A contact force in a quadratic potential

(a) A particle on the line has H = −d²/dx² + 3δ(x) + V with V = 4x² (ħ²/2m = 1). Enclose its lowest energy E₀.
(b) As in (a), with V = 9x².

Bounds are rounded outwards (lower ones down, upper ones up). Gaps and percentages come from the rounded numbers as printed.

(a) The ground state is even, so work on x > 0. The energy is ∫(ψ′² + Vψ²) + (3/2)ψ(0)². Completing the square with any W gives ∫((ψ′ + Wψ)² + Uψ²), with U = V + W′ − W², plus a boundary term. The boundary term is (W(0) + 3/2)ψ(0)², so W(0) = −3/2 gives E₀ ≥ inf U.

With W = ax − 3/2, inf U is largest near a = 2.00. For W = 2x − 3/2, U = 4x² + 2 − (4x² − 6x + 9/4), and
  U + 1/4 = 6x ≥ 0
so E₀ ≥ −1/4 = −0.25.

With W = ax/(x + 2) − 3/2, inf U is largest near a = 9.95. For W = 39x/(4(x + 2)) − 3/2, U = 4x² + 39/(2(x + 2)²) − 9(11x − 4)²/(16(x + 2)²), and
  (x + 2)²(U − 21/8) = 4x⁴ + 16x³ − 875x²/16 + 39x = 4x²(x − 1)² + 24x(x − 5/4)² + 21x²/16 + 3x/2 ≥ 0
so E₀ ≥ 21/8 > 2.62.

Upper bound. In this form of the energy a trial state needs no condition at 0. Take ψ = (1 + 4x)φ with φ = e^(−2x), so that ψ′/φ = 2 − 8x. Averaging over the normalized φ², ⟨xⁿ⁺¹⟩/⟨xⁿ⟩ = (n + 1)/4, so ⟨x⟩ = 1/4, ⟨x²⟩ = 1/8, ⟨x³⟩ = 3/32 and ⟨x⁴⟩ = 3/32. Then
  norm = ⟨16x² + 8x + 1⟩ = 2 + 2 + 1 = 5
  kinetic = ⟨64x² − 32x + 4⟩ = 8 − 8 + 4 = 4
  potential = ⟨64x⁴ + 32x³ + 4x²⟩ = 6 + 3 + 1/2 = 19/2
Also ψ(0)²/∫φ² = 4, so E₀ ≤ (4 + 19/2 + 6)/5 = 39/10 = 3.9.

So 2.62 ≤ E₀ ≤ 3.90, a gap of 35% of the zero-point energy. Numerically (uncertified) E₀ ≈ 3.634. On the same scale the lower bounds −0.25 and 2.62 miss it by 107% and 28%, and the upper by 7.3%.

(b) The boundary term is (W(0) + 3/2)ψ(0)², so W(0) = −3/2 gives E₀ ≥ inf U.

With W = ax − 3/2, inf U is largest near a = 3.00. For W = 3x − 3/2, U = 9x² + 3 − (9x² − 9x + 9/4), and
  U − 3/4 = 9x ≥ 0
so E₀ ≥ 3/4 = 0.75.

With W = ax/(x + 2) − 3/2, inf U is largest near a = 12.8. For W = 38x/(3(x + 2)) − 3/2, U = 9x² + 76/(3(x + 2)²) − (67x − 18)²/(36(x + 2)²), and
  (x + 2)²(U − 49/12) = 9x⁴ + 36x³ − 835x²/9 + 152x/3 = x(x − 1)²(9x + 50) + 4x(x − 2/9)² + 38x/81 ≥ 0
so E₀ ≥ 49/12 > 4.08.

Upper bound. Take ψ = (1 + 6x)φ with φ = e^(−3x), so that ψ′/φ = 3 − 18x. Averaging over the normalized φ², ⟨xⁿ⁺¹⟩/⟨xⁿ⟩ = (n + 1)/6, so ⟨x⟩ = 1/6, ⟨x²⟩ = 1/18, ⟨x³⟩ = 1/36 and ⟨x⁴⟩ = 1/54. Then
  norm = ⟨36x² + 12x + 1⟩ = 2 + 2 + 1 = 5
  kinetic = ⟨324x² − 108x + 9⟩ = 18 − 18 + 9 = 9
  potential = ⟨324x⁴ + 108x³ + 9x²⟩ = 6 + 3 + 1/2 = 19/2
Also ψ(0)²/∫φ² = 6, so E₀ ≤ (9 + 19/2 + 9)/5 = 11/2 = 5.5.

Take ψ = (1 + 5x + 18x²)φ with φ = e^(−4x), so that ψ′/φ = −72x² + 16x + 1. Averaging over the normalized φ², ⟨xⁿ⁺¹⟩/⟨xⁿ⟩ = (n + 1)/8, so ⟨x⟩ = 1/8, ⟨x²⟩ = 1/32, ⟨x³⟩ = 3/256, ⟨x⁴⟩ = 3/512, ⟨x⁵⟩ = 15/4096 and ⟨x⁶⟩ = 45/16384. Then
  norm = ⟨324x⁴ + 180x³ + 61x² + 10x + 1⟩ = 243/128 + 135/64 + 61/32 + 5/4 + 1 = 1045/128
  kinetic = ⟨5184x⁴ − 2304x³ + 112x² + 32x + 1⟩ = 243/8 − 27 + 7/2 + 4 + 1 = 95/8
  potential = ⟨2916x⁶ + 1620x⁵ + 549x⁴ + 90x³ + 9x²⟩ = 32805/4096 + 6075/1024 + 1647/512 + 135/128 + 9/32 = 75753/4096
Also ψ(0)²/∫φ² = 8, so E₀ ≤ (95/8 + 75753/4096 + 12)/(1045/128) = 34709/6688 < 5.19.

So 4.08 ≤ E₀ ≤ 5.19, a gap of 22% of the zero-point energy. Numerically (uncertified) E₀ ≈ 5.134. On the same scale the lower bounds 0.75 and 4.08 miss it by 85% and 21%, and the upper bounds 5.50 and 5.19 by 7.1% and 1.1%.